Lowest level of a quantum-well structure with 100 meV barriers

In this cross-section the outer rectangles reach to infinity. The inner columns are 8, 3 and 6 nm wide, and the inner rows, from the top, 5 and 8 nm high.

  1    2   [3]  [4]   5
  6   [7]  [8]  [9] [10]
 11  [12] [13] [14]  15
 16   17  [18]  19   20

Brackets mark the well material, with V = 0 and effective mass m = 0.35. Elsewhere V = 100 meV and m = 0.4. Bound the lowest level E of −∇·c∇ + V in the plane, where c = (38.1/m) meV·nm², and its binding energy below the continuum of the quantum wells. Where is the coarse lower bound's slack?

Bounds, including those on the binding energy, are rounded outwards (lower ones down, upper ones up). Gaps and binding energies come from the printed bounds.

In meV and nm, c = 108.9 in the well and 95.25 outside. Motion along any one column or row costs at least that line's one-dimensional lowest level ε.

line | well widths | ε ≥
column 1, 6, 11, 16 | no well | 100
column 2, 7, 12, 17 | 13 nm | 4.6
column 3, 8, 13, 18 | unbounded | 0
column 4, 9, 14, 19 | unbounded | 0
column 5, 10, 15, 20 | 5 nm | 20.2
row 1, 2, 3, 4, 5 | 9 nm | 8.4
row 6, 7, 8, 9, 10 | unbounded | 0
row 11, 12, 13, 14, 15 | 17 nm | 2.9
row 16, 17, 18, 19, 20 | 3 nm | 37.4

The outermost lines put the continuum's edge between 8.4822 and 8.4823. With ε as the potential along the other axis, and the smaller c throughout, the adiabatic bound is E ≥ 3.6 by columns and 4.1 by rows. Hard walls around a 17×13 nm rectangle give E ≤ 108.9×458π²/48841 ≤ 10.1, too high to show binding.

Hersch's method gives each shared border its own number p, and adds p∫ψ² over that border to the energy on one side and −p∫ψ² on the other, which changes nothing in total. Each rectangle then separates into intervals with these Robin coefficients at their ends (c∂ψ/∂n + pψ = 0), and E is at least the lowest rectangle's level. The table gives each interval's two coefficients and its ground state, with rounded constants and coordinates measured within the rectangle, and adds up the exact levels, each rounded down.

rectangle | x ends: ground state | y ends: ground state | level ≥
1 | (open, −3): exp(0.0315x) | (−94, open): exp(−0.987y) | 100 − 0.1 − 92.8 = 7.1
2 | (3, −68): cosh(0.714x + 0.044) | (−65, open): exp(−0.682y) | 100 − 48.6 − 44.4 = 7.0
3 | (68, −9): sin(0.287x + 0.43) | (−18, open): exp(−0.165y) | 8.9 − 3.0 = 5.9
4 | (9, 79): sin(0.257(6−x) + 0.34) | (−12, open): exp(−0.110y) | 7.1 − 1.4 = 5.7
5 | (−79, open): exp(−0.829x) | (−51, open): exp(−0.535y) | 100 − 65.6 − 27.4 = 7.0
6 | (open, −97): exp(1.02x) | (−5, 94): sin(0.223(5−y) + 0.22) | 100 − 98.8 + 4.7 = 5.9
7 | (97, −10): sin(0.0753x + 0.084) | (−3, 65): sin(0.219(5−y) + 0.35) | 0.6 + 5.2 = 5.8
8 | (10, 0): cos(0.167(3−x)) | (0, 18): cos(0.160y) | 3.0 + 2.7 = 5.7
9 | (0, 30): cos(0.170x) | (3, 12): cos(0.157y − 0.17) | 3.1 + 2.6 = 5.7
10 | (−30, open): exp(−0.276x) | (51, 51): cos(0.364y − 0.91) | −8.3 + 14.4 = 6.1
11 | (open, −96): exp(1.01x) | (91, 5): sin(0.202y + 0.21) | 100 − 96.8 + 3.8 = 7.0
12 | (96, −5): sin(0.137x + 0.15) | (84, 3): sin(0.185y + 0.24) | 2.0 + 3.7 = 5.7
13 | (5, 5): cos(0.173x − 0.26) | (45, 0): cos(0.152(8−y)) | 3.2 + 2.5 = 5.7
14 | (−5, 79): sin(0.180(6−x) + 0.24) | (81, −3): sin(0.149y + 0.20) | 3.5 + 2.4 = 5.9
15 | (−79, open): exp(−0.829x) | (40, −51): cosh(0.535y + 1.1) | 100 − 65.6 − 27.4 = 7.0
16 | (open, −24): exp(0.252x) | (open, −91): exp(0.955y) | 100 − 6.1 − 87.0 = 6.9
17 | (24, −42): cosh(0.441x + 0.65) | (open, −84): exp(0.882y) | 100 − 18.6 − 74.1 = 7.3
18 | (42, 49): cos(0.478x − 0.68) | (open, −45): exp(0.413y) | 24.8 − 18.7 = 6.1
19 | (−49, 85): sinh(0.514(6−x) + 0.66) | (open, −81): exp(0.850y) | 100 − 25.2 − 68.9 = 5.9
20 | (−85, open): exp(−0.892x) | (open, −40): exp(0.420y) | 100 − 75.9 − 16.8 = 7.3

Hence E ≥ 5.7, set by rectangles 4, 8, 9, 12 and 13. Subdividing tightens this. Each row below uses the optimal p on its grid for the lower bound, and Rayleigh–Ritz with piecewise biquadratic functions for the upper one. Those end in exponential tails.

parts per inner side | per open side | numbers p | lower | upper | gap/binding | time
1 | 1 | 31 | 5.855 | 6.595 | 31% | 5 ms
2 | 2 | 142 | 6.019 | 6.146 | 5.3% | 20 ms
4 | 4 | 604 | 6.078 | 6.113 | 1.5% | 60 ms
8 | 8 | 2488 | 6.0995 | 6.1080 | 0.36% | 0.3 s
16 | 17 | 10676 | 6.1054 | 6.1076 | 0.093% | 2.9 s

It binds by 2.3746 to 2.3769 meV (the table divides by the first), where the adiabatic bound allows 4.4 and the certificate 2.8.

With undivided rectangles, the best p makes all 20 levels equal, and their Lagrange multipliers act as probabilities. On the best trial state the 20 inequalities have a total slack of 6.1076 − 5.855 ≈ 0.25. The shares, uncertified, are:

rectangle | multiplier | trial probability | slack
12 | 17.2% | 18.0% | 1.4%
9 | 16.2% | 16.3% | 8.5%
14 | 14.2% | 15.2% | 6.4%
13 | 14.0% | 14.9% | 2.9%
8 | 10.9% | 11.2% | 10.8%
7 | 10.0% | 10.1% | 8.2%
4 | 10.3% | 8.5% | 4.0%
3 | 4.0% | 3.4% | 7.1%
10 | 1.8% | 1.2% | 4.4%
2 | 0.3% | 0.3% | 23.3%
18 | 0.4% | 0.3% | 1.2%
15 | 0.2% | 0.2% | 8.4%
5 | 0.2% | 0.1% | 7.2%
17 | 0.1% | 0.1% | 3.2%
19 | 0.1% | 0.1% | 2.8%
the other five together | 0.1% | 0.1% | 0.2%